A ground-state bootstrap for a spin-½ chain with XZX, XX and X terms

Each site n ∈ ℤ has a spin ½, with Pauli matrices Xₙ, Yₙ, Zₙ, and

H = Σₙ [−XₙZₙ₊₁Xₙ₊₂ + 0.5 XₙXₙ₊₁ − Xₙ].

Without a trial state, bound ⟨Xₙ⟩ and the energy per site, e, in every translation-invariant ground state.

Bounds are rounded outwards (lower ones down, upper ones up). Widths and percentages come from the printed bounds.

A ground state is stationary and no local operator A can lower its energy, so ⟨[H, A]⟩ = 0 and ⟨A†[H, A]⟩ ≥ 0. Here

[H, Xₙ] = 2i(−Xₙ₋₁YₙXₙ₊₁),
[H, Yₙ] = 2i(−Zₙ + 0.5Xₙ₋₁Zₙ + 0.5ZₙXₙ₊₁ − Xₙ₋₂Zₙ₋₁Zₙ + Xₙ₋₁XₙXₙ₊₁ − ZₙZₙ₊₁Xₙ₊₂),
[H, Zₙ] = 2i(Yₙ − 0.5Xₙ₋₁Yₙ − 0.5YₙXₙ₊₁ + Xₙ₋₂Zₙ₋₁Yₙ + YₙZₙ₊₁Xₙ₊₂).

A semidefinite program over locally translation-invariant density matrices on four spins gives only ⟨Xₙ⟩ ≥ −1. Each line adds one equation, or the real part of one inequality, rescaled and with its strings translated to the origin. It was picked for its gain and brevity, from up to 12 violated ones tried at that step. Its value at the previous optimum and the program's new bound follow.
- A = Z₂ + iX₁Y₂ − X₁Z₂: ⟨8X₁ − 5X₁X₂ − 2Z₁X₂ − X₁X₃ + X₁X₂X₃ + 5X₁Z₂X₃ + 2X₁Z₃X₄ − 2X₁X₂Z₃X₄⟩ ≥ 3 (was −15.00), and now ⟨Xₙ⟩ ≥ −0.403.
- A = X₁Y₂X₃: ⟨2X₁ + X₁Z₂ + Z₁X₂ − 2X₁Z₂X₃⟩ = 0 (was −3.18), and now ⟨Xₙ⟩ ≥ −0.138.
- A = X₁X₂ + 2iX₁Y₂ − 2X₁Z₂: ⟨16X₁ + 2Z₁ − 8X₁X₂ − X₁Z₂ − 9Z₁X₂ − 4X₁X₃ + 2X₁X₂X₃ + 14X₁Z₂X₃ − 2X₁Z₂Z₃ + 2Z₁Z₂X₃⟩ ≥ 8 (was −0.33), and now ⟨Xₙ⟩ ≥ −0.002.
- A = X₁ + iY₁X₂ − Z₁X₂: ⟨4X₁ − Z₁ − 2X₁X₂ − 4X₁Z₂ + 2Z₁X₂ + 7X₁Z₂X₃ + 2X₁Z₂Z₃X₄⟩ ≥ 4 (was −1.13), and now ⟨Xₙ⟩ ≥ 0.081.

Starting afresh from ⟨Xₙ⟩ ≤ 1:
- A = X₁Y₂X₃: ⟨2X₁ + X₁Z₂ + Z₁X₂ − 2X₁Z₂X₃⟩ = 0 (was 2.00), and now ⟨Xₙ⟩ ≤ 0.501.
- A = X₁Y₂Z₃X₄: ⟨2X₁Z₂ + X₁Y₂Y₃ − Z₁Z₂X₃ − 2X₁Y₂Y₃X₄ + 2X₁Z₂Z₃X₄⟩ = 0 (was −1.00), and now ⟨Xₙ⟩ ≤ 0.460.
- A = Y₁X₂: ⟨Z₁ + 2X₁X₂ − 2Z₁X₂ + X₁Z₂X₃ − 2X₁Z₂Z₃X₄⟩ = 0 (was 0.97), and now ⟨Xₙ⟩ ≤ 0.450.
- A = Z₁Y₂: ⟨2Y₁Y₂ − 2Z₁Z₂ − 2X₁Z₃ − X₁Y₂Y₃ + Z₁Z₂X₃ + 2X₁Z₂Y₃Y₄ − 2Z₁Z₂Z₃X₄⟩ = 0 (was 0.53), and now ⟨Xₙ⟩ ≤ 0.448.

Starting afresh from e ≤ 1.745:
- A = 2Y₁ + 2iZ₁ − iZ₁X₂: ⟨23X₁ − 13X₁X₂ − 8X₁Z₂ − 8Z₁X₂ − 2X₁X₃ + 2X₁X₂X₃ + 21X₁Z₂X₃ + 4X₁Z₂X₄ − 4X₁Z₂X₃X₄⟩ ≥ 10 (was −52.83), and now e ≤ 0.090.
- A = X₂ − 2iY₁X₂ + 2Z₁X₂: ⟨16X₁ − 2Z₁ − 8X₁X₂ − 7X₁Z₂ + Z₁X₂ + 2X₁X₂X₃ + 13X₁Z₂X₃ − 2X₁Z₂Z₃ + 2Z₁Z₂X₃⟩ ≥ 8 (was 0.66), and now e ≤ −0.098.
- A = X₁ + 2X₁X₂ + iY₁X₂: ⟨X₁ + X₁X₂ − 4X₁Z₂ + 4X₁X₃ − 11X₁Z₂X₃⟩ ≤ 0 (was 8.83), and now e ≤ −0.193.

The state may be averaged over complex conjugation and over the Pauli strings that commute with H, which settles many equations. With the remaining ones that fit the window (for single strings A within it), and the inequalities of all A on k adjacent spins, the bounds are as follows. Widths are those of e, relative to the estimate |e| ≈ 1.27469 from the trial state below.

spins | k | equations | ⟨Xₙ⟩ | e | width / |e| | time
3 | 1 | 2 | 0.073 to 0.501 | −1.277 to −0.170 | 87% | 0.04 s
4 | 2 | 8 | 0.245 to 0.444 | −1.276 to −0.636 | 50% | 0.08 s
5 | 3 | 36 | 0.42564 to 0.4269 | −1.27478 to −1.27449 | 0.023% | 1 s
6 | 3 | 152 | 0.42581 to 0.42617 | −1.27474 to −1.27466 | 0.0063% | 26 s

A matrix-product state of bond dimension 8 has ⟨Xₙ⟩ = 0.4260 and proves e ≤ −1.27469. On five spins:

conditions | ⟨Xₙ⟩
equations only | −0.879 to 0.4269
equations, k = 1 | 0.130 to 0.4269
equations, k = 2 | 0.266 to 0.4269
equations, k = 3 | 0.42564 to 0.4269
e ≤ −1.27469 only | 0.416 to 0.435
equations, k = 3, e ≤ −1.27469 | 0.42564 to 0.42610

The interval from commutators, of width 0.00126, is 15 times narrower than the one from the trial energy, of width 0.019. Without a trial state, the best bounds are 0.42581 ≤ ⟨Xₙ⟩ ≤ 0.42617 and −1.27474 ≤ e ≤ −1.27466. They come from the first table's row for six spins. The programs' certificates are not printed.